Which solvable potential comes closest to a Gaussian shell?

In the continuum in three dimensions, H = −∇² + V(r) (ħ = 1, mass ½), with V(r) = −10e^(−(r − 1)²). With n radial nodes, bound the levels (n = 0, ℓ = 0), (n = 0, ℓ = 1), (n = 1, ℓ = 0) and (n = 0, ℓ = 2) by pointwise comparison with solvable potentials. Errors, in brackets, are relative to the binding energy.

Bounds are rounded outwards (lower ones down, upper ones up). Errors and the gap come from the printed numbers.

Let U be V plus the centrifugal term. If U − W ≥ c everywhere, min–max puts each level above c plus W's level, and U − W ≤ c puts it below. Each c is proved in interval arithmetic, for rounded parameters. Only some of the forms tried are listed. On each side the last is the best, leaving aside any that barely improves on a simpler one. Errors are measured from the middle of the node count's interval.

For n = 0, ℓ = 0, U = −10e^(−(r − 1)²), and a validated node count gives −6.898 < E < −6.897.
- The Coulomb form, W = s(s − 1)/r² − b/r, has the level −b²/(2n + 2s)². With s = 1 and b = 1.88: W = −1.88/r and U − W ≥ −8.196, tightest at r ≈ 1.1. Adding −(1.88/2)² ≈ −0.884 gives E ≥ −9.08 (32%).
- The Morse form, W = α²b²(e^(−2α(r − s)) − 2e^(−α(r − s))), has the level −α²(b − n − ½)² if b > n + ½, on the whole line, which only lowers it. With α = 0.71, s = 0.828 and b = 4.5: W = 10.208025[e^(−1.42(r − 0.828)) − 2e^(−0.71(r − 0.828))] and U − W ≥ −0.008, tightest at r ≈ 0, 1.1 and ∞. Adding −(0.71·4)² ≈ −8.066 gives E ≥ −8.08 (17%).
- From below, the search found no gain from moving s away from 1 in the Coulomb form.
- Kratzer, with s = 5.57 and b = 51: W = 25.4549/r² − 51/r and U − W ≤ 15.554, tightest at r ≈ 1.0 and 2.2. Adding −(51/11.14)² ≈ −20.959 gives E ≤ −5.40 (22%).
- The pseudoharmonic form, W = s(s − 1)/r² + b²r², has the level b(4n + 2s + 1). With s = 2.06 and b = 1.65: W = 2.1836/r² + 2.7225r² and U − W ≤ −14.746, tightest at r ≈ 0.82 and 1.7. Adding 1.65·5.12 ≈ 8.448 gives E ≤ −6.29 (8.8%).
The gap is 26%. This is how far the two best curves lie from U:
r | 0.36 | 0.69 | 1.1 | 1.5 | 2
probability inside r | 2% | 15% | 51% | 83% | 98%
Morse, below | 1.99 | 1.02 | 0.0007 | 0.96 | 3.28
pseudoharmonic, above | 9.09 | 0.22 | 0.25 | 0.14 | 0.37

For n = 0, ℓ = 1, U = −10e^(−(r − 1)²) + 2/r², and a validated node count gives −4.810 < E < −4.809.
- Coulomb, with s = 2 and b = 6.46: W = 2/r² − 6.46/r and U − W ≥ −4.233, tightest at r ≈ 1.2. Adding −(6.46/4)² ≈ −2.608 gives E ≥ −6.85 (42%).
- Morse, with α = 1.2, s = 1.08 and b = 2.41: W = 8.363664[e^(−2.4(r − 1.08)) − 2e^(−1.2(r − 1.08))] and U − W ≥ −0.043, tightest at r ≈ 1.3 and ∞. Adding −(1.2·1.91)² ≈ −5.253 gives E ≥ −5.30 (10%).
- Kratzer, with s = 6.1 and b = 56.3: W = 31.11/r² − 56.3/r and U − W ≤ 17.242, tightest at r ≈ 1.1 and 2.1. Adding −(56.3/12.2)² ≈ −21.296 gives E ≤ −4.05 (16%).
- Pseudoharmonic, with s = 2.68 and b = 1.7: W = 4.5024/r² + 2.89r² and U − W ≤ −15.325, tightest at r ≈ 0.87 and 1.7. Adding 1.7·6.36 ≈ 10.812 gives E ≤ −4.51 (6.2%).

For n = 1, ℓ = 0, U = −10e^(−(r − 1)²), and a validated node count gives −1.339 < E < −1.338.
- The Pöschl–Teller form, W = α²s(s − 1)/sinh²(αr) − α²b(b + 1) sech²(αr), has the level −α²(b − s − 2n)² if b > s + 2n. With α = 0.57, s = 1 and b = 6.36: W = −15.20843904 sech²(0.57r) and U − W ≥ −0.002, tightest at r ≈ 1.4 and ∞. Adding −(0.57·3.36)² ≈ −3.668 gives E ≥ −3.67 (174%).
- Pöschl–Teller, with α = 0.37, s = 1.59 and b = 11.9: W = 0.12842589/sinh²(0.37r) − 21.015519 sech²(0.37r) and U − W ≤ 9.007, tightest at r ≈ 0.57 and 2.2. Adding −(0.37·8.31)² ≈ −9.454 gives E ≤ −0.44 (67%).

For n = 0, ℓ = 2, U = −10e^(−(r − 1)²) + 6/r², and a validated node count gives −2.236 < E < −2.235.
- Pöschl–Teller, with α = 0.62, s = 3 and b = 5.85: W = 2.3064/sinh²(0.62r) − 15.403869 sech²(0.62r) and U − W ≥ −0.009, tightest at r ≈ 1.4 and ∞. Adding −(0.62·2.85)² ≈ −3.122 gives E ≥ −3.14 (40%).
- Morse, with α = 1.5, s = 1.22 and b = 1.6: W = 5.76[e^(−3(r − 1.22)) − 2e^(−1.5(r − 1.22))] and U − W ≥ −0.045, tightest at r ≈ 1.5 and ∞. Adding −(1.5·1.1)² ≈ −2.723 gives E ≥ −2.77 (24%).
- Pseudoharmonic, with s = 3.46 and b = 1.7: W = 8.5116/r² + 2.89r² and U − W ≤ −15.338, tightest at r ≈ 0.87 and 1.7. Adding 1.7·7.92 ≈ 13.464 gives E ≤ −1.87 (16%).
- Pöschl–Teller, with α = 0.47, s = 3.89 and b = 11: W = 2.48337989/sinh²(0.47r) − 29.1588 sech²(0.47r) and U − W ≤ 9.155, tightest at r ≈ 1.1 and 1.9. Adding −(0.47·7.11)² ≈ −11.167 gives E ≤ −2.01 (10%).

By these comparisons, the step from (n = 0, ℓ = 2) up to (n = 1, ℓ = 0) is between −1.7 and 2.4, which leaves their order open.